Density-matrix bounds for cyanophosphaethyne (PCCN) as P–C1–C2 bends, (8e, 8o)

The model geometry is linear, with these bond lengths in Å: C1–P 1.55; C1–C2 1.37; C2–N 1.17. From there the angle P–C1–C2 is set to θ = 90°, 105°, 120°, 135°, 150°, 165° and 180°, the two arms turning rigidly. At each point H is the Coulomb Hamiltonian of 8 electrons in the 8 natural orbitals of a ¹A′ CASSCF/cc-pVDZ solution, with 13 inner orbitals (12 a′, 1 a″) kept full. This finite model is defined by its integrals in double precision, and its lower bounds say nothing about the continuum.

Orbitals at 165° (Cs labels; main atomic weights):
1 (a″): π(C1–C2, C2–N); C2 2p 42%, N 2p 31%
2 (a′): in-plane π(C1–C2, C2–N); C2 2p 43%, N 2p 33%
3 (a″): π(C1–P); P 3p 41%, C1 2p 31%
4 (a′): in-plane π(C1–P); P 3p 41%, C1 2p 32%
5 (a′): in-plane π*(C1–P); P 3p 43%, C1 2p 25%, N 2p 21%
6 (a″): π*(C1–P, C2–N); P 3p 41%, C1 2p 24%, N 2p 23%
7 (a′): in-plane π*(C1–C2, C2–N); C2 2p 42%, N 2p 26%, C1 2p 21%
8 (a″): π*(C–P, C–C, C–N); C2 2p 41%, N 2p 24%, C1 2p 24%

E(θ) is H's lowest singlet eigenvalue, in millihartree (mEh) from −470.856 hartree. The correlation energy will mean its depth below the restricted Hartree–Fock solution of H that is reached from Φ, the closed-shell determinant of these orbitals with most weight in that state. How do the lower bounds hold up along this path, and do MP2 or coupled cluster fall below them?

Energy bounds are rounded outwards (lower ones down, upper ones up), and MP2, CCSD and CCSD(T) energies towards E. The bounds' gaps, and the percentages that follow, come from the printed numbers.

⟨H⟩ is linear in the one- and two-electron density matrices (the moments), so its minimum under conditions that every state obeys is a lower bound, here certified in interval arithmetic. The minimizing moments are called the optimum. With annihilators a, occupations n = a†a and their total N, ⟨B†B⟩ ≥ 0 for any linear combination B of monomials aa (D), a†a† (Q) or a†a (G). For aaa (T1) or a†aa (T2), the three-electron terms cancel in ⟨B†B + BB†⟩ ≥ 0. The moments are spin-invariant, and obey the sum rules ⟨X(N − 8)⟩ = ⟨XS_z⟩ = 0 for X = 1 or a†a.

Full CI gives the trial state Ψ (¹A′), which is numerically exact, so the gaps below are the lower bounds' own slack.
θ | natural occupations | weight of Φ | correlation energy | E ≤
90° | 1.95 1.94 1.91 1.89 0.12 0.10 0.06 0.04 | 0.85 | 145 | −50.542
105° | 1.95 1.94 1.90 1.86 0.13 0.11 0.06 0.05 | 0.84 | 157 | −87.38
120° | 1.94 1.94 1.90 1.87 0.13 0.11 0.06 0.05 | 0.84 | 161 | −117.70
135° | 1.94 1.94 1.90 1.88 0.12 0.11 0.06 0.05 | 0.84 | 161 | −138.25
150° | 1.94 1.94 1.90 1.89 0.11 0.11 0.06 0.05 | 0.85 | 159 | −150.98
165° | 1.94 1.94 1.90 1.90 0.11 0.11 0.05 0.05 | 0.85 | 157 | −157.76
180° | 1.94 1.94 1.90 1.90 0.11 0.11 0.05 0.05 | 0.85 | 156 | −159.83

Lower bounds, with each gap as a share of the correlation energy:
θ | DQ | DQG | DQG+T1 | DQG+T1+T2
90° | −1337 (887%) | −72.7 (15%) | −60.96 (7.2%) | −52.536 (1.4%)
105° | −1621 (977%) | −106.77 (12%) | −96.57 (5.9%) | −89.43 (1.3%)
120° | −1798 (1044%) | −135.69 (11%) | −126.92 (5.7%) | −119.84 (1.3%)
135° | −1920 (1107%) | −155.63 (11%) | −147.67 (5.9%) | −140.47 (1.4%)
150° | −2003 (1165%) | −167.96 (11%) | −160.52 (6.0%) | −153.24 (1.4%)
165° | −2056 (1209%) | −174.49 (11%) | −167.40 (6.1%) | −160.03 (1.4%)
180° | −2076 (1228%) | −176.48 (11%) | −169.53 (6.2%) | −162.11 (1.5%)
mean seconds | 0.1 | 0.2 | 0.4 | 3.8

Next is the DQG optimum, uncertified. An eigenvalue is the least value of a condition's mean square over B with coefficients of norm 1 (– if above −10⁻⁵).
θ | DQG gap | largest difference from Ψ's occupations | T1 eigenvalue | T2 eigenvalue | gap closed by T1
90° | 22.158 | 0.027 | −0.019 | −0.029 | 53%
105° | 19.39 | 0.026 | −0.022 | −0.035 | 53%
120° | 17.99 | 0.024 | −0.022 | −0.030 | 49%
135° | 17.38 | 0.024 | −0.020 | −0.029 | 46%
150° | 16.98 | 0.024 | −0.018 | −0.029 | 44%
165° | 16.73 | 0.024 | −0.017 | −0.028 | 42%
180° | 16.65 | 0.024 | −0.017 | −0.028 | 42%

At 90°, where the DQG gap is largest in mEh, Ψ has the leading weights |22220000⟩ 0.854, |22202000⟩ 0.028, |22020200⟩ 0.018 (digits are occupations of that point's natural orbitals, in order). The DQG optimum violates T1, for example on orbitals 1 [in-plane π(C2–N)], 5 [in-plane π*(C–P, C–C, C–N)] and 8 [in-plane π*(C2–N)]. For B = a₈↑a₅↑a₁↑ (braces are anticommutators), {B†, B} = n₁↑n₅↑n₈↑ + (1−n₁↑)(1−n₅↑)(1−n₈↑) = 1 − n₁↑ − n₅↑ − n₈↑ + n₁↑n₅↑ + n₁↑n₈↑ + n₅↑n₈↑ has the mean 0.001 in Ψ, but −0.003 in that optimum. Alone, this inequality gains next to nothing.

That optimum also violates T2, for example on orbitals 2 [π(C1–C2, C2–N)], 3 [π(C1–P)], 4 [mixed], 5 [in-plane π*(C–P, C–C, C–N)] and 7 [π*(C1–C2, C2–N)]. Take B₁ = a†₄↑a₃↑a₂↑ and B₂ = a†₅↑a₇↑a₂↑.
rounded mean of | Ψ | DQG
{B₁†, B₁} = n₂↑n₃↑(1−n₄↑) + (1−n₂↑)(1−n₃↑)n₄↑ = n₄↑ + n₂↑n₃↑ − n₂↑n₄↑ − n₃↑n₄↑ | 0.0504 | 0.0613
{B₂†, B₂} = n₂↑(1−n₅↑)n₇↑ + (1−n₂↑)n₅↑(1−n₇↑) | 0.0153 | 0.0045
{B₁†, B₂} = [n₂↑ + (1−n₂↑)]a†₃↑a†₅↑a₇↑a₄↑ = a†₃↑a†₅↑a₇↑a₄↑ | 0.0164 | 0.0221
In the last column the cross term's size exceeds the Cauchy–Schwarz limit √(0.0613×0.0045) = 0.0166. For B = B₁ − 3B₂, ⟨B†B + BB†⟩ = 0.0613 + 9×0.0045 − 6×0.0221 = −0.0308, against 0.0897 in Ψ. Alone, this 2×2 block gains next to nothing.

At 165°, Ψ has the leading weights |22220000⟩ 0.851, |22111100⟩ 0.019, |22202000⟩ 0.018. The DQG optimum violates T1, for example on orbitals 1 [π(C1–C2, C2–N)], 6 [π*(C1–P, C2–N)] and 8 [π*(C–P, C–C, C–N)]. For B = a₈↑a₆↑a₁↑, {B†, B} = n₁↑n₆↑n₈↑ + (1−n₁↑)(1−n₆↑)(1−n₈↑) = 1 − n₁↑ − n₆↑ − n₈↑ + n₁↑n₆↑ + n₁↑n₈↑ + n₆↑n₈↑ has the mean 0.001 in Ψ, but −0.002 in that optimum. Alone, this inequality gives E ≥ −174.46, closing 0.2% of the gap.

That optimum also violates T2, for example on orbitals 2 [in-plane π(C1–C2, C2–N)], 7 [in-plane π*(C1–C2, C2–N)] and 8 [π*(C–P, C–C, C–N)]. Take B₁ = a†₈↑a₇↑a₂↑ and B₂ = a†₈↓a₇↑a₂↓.
rounded mean of | Ψ | DQG
{B₁†, B₁} = n₂↑n₇↑(1−n₈↑) + (1−n₂↑)(1−n₇↑)n₈↑ = n₈↑ + n₂↑n₇↑ − n₂↑n₈↑ − n₇↑n₈↑ | 0.0143 | 0.0050
{B₂†, B₂} = n₂↓n₇↑(1−n₈↓) + (1−n₂↓)(1−n₇↑)n₈↓ | 0.0142 | 0.0023
{B₁†, B₂} = −[n₇↑ + (1−n₇↑)]a†₂↑a†₈↓a₈↑a₂↓ = −a†₂↑a†₈↓a₈↑a₂↓ | −0.0018 | −0.0054
In the last column the cross term's size exceeds the Cauchy–Schwarz limit √(0.0050×0.0023) = 0.0034. For B = B₁ + B₂, ⟨B†B + BB†⟩ = 0.0050 + 0.0023 − 2×0.0054 = −0.0035, against 0.0249 in Ψ. Alone, this 2×2 block gains next to nothing.

At 180°, Ψ has the leading weights |22220000⟩ 0.853, |22111100⟩ 0.019, |22022000⟩ 0.017. The DQG optimum violates T1, for example on orbitals 1 [π(C1–C2, C2–N)], 5 [π*(C1–P, C2–N)] and 7 [π*(C–P, C–C, C–N)]. For B = a₇↑a₅↑a₁↑, {B†, B} = n₁↑n₅↑n₇↑ + (1−n₁↑)(1−n₅↑)(1−n₇↑) = 1 − n₁↑ − n₅↑ − n₇↑ + n₁↑n₅↑ + n₁↑n₇↑ + n₅↑n₇↑ has the mean 0.001 in Ψ, but −0.002 in that optimum. Alone, this inequality, the better of two tried, gives E ≥ −176.44, closing 0.2% of the gap.

MP2, CCSD (iterated from the CISD amplitudes) and CCSD(T) are floating-point values for the same H, on the restricted Hartree–Fock solution that Φ relaxes to.
θ | HOMO–LUMO gap (hartree) | MP2 | CCSD | CCSD(T)
90° | 0.47 | −17.7 | −46.2 | −48.60
105° | 0.44 | −51.9 | −83.0 | −85.46
120° | 0.44 | −85.0 | −114.1 | −115.74
135° | 0.45 | −109.1 | −135.1 | −136.2
150° | 0.46 | −124.4 | −147.9 | −148.9
165° | 0.47 | −132.8 | −154.7 | −155.7
180° | 0.47 | −135.4 | −156.8 | −157.8
All the values shown lie above the upper bounds, and so above E.

One point's lower bound and another's upper bound enclose E(90°) − E(180°), which the trial energies put at 109.288.
conditions | at least | at most | width over that
DQG | −72.7 − (−159.83) = 87.13 | −50.542 − (−176.48) = 125.938 | 36%
DQG+T1 | −60.96 − (−159.83) = 98.87 | −50.542 − (−169.53) = 118.988 | 18%
DQG+T1+T2 | −52.536 − (−159.83) = 107.294 | −50.542 − (−162.11) = 111.568 | 3.9%
Even the last rung cannot show that 180° is lower than 165°.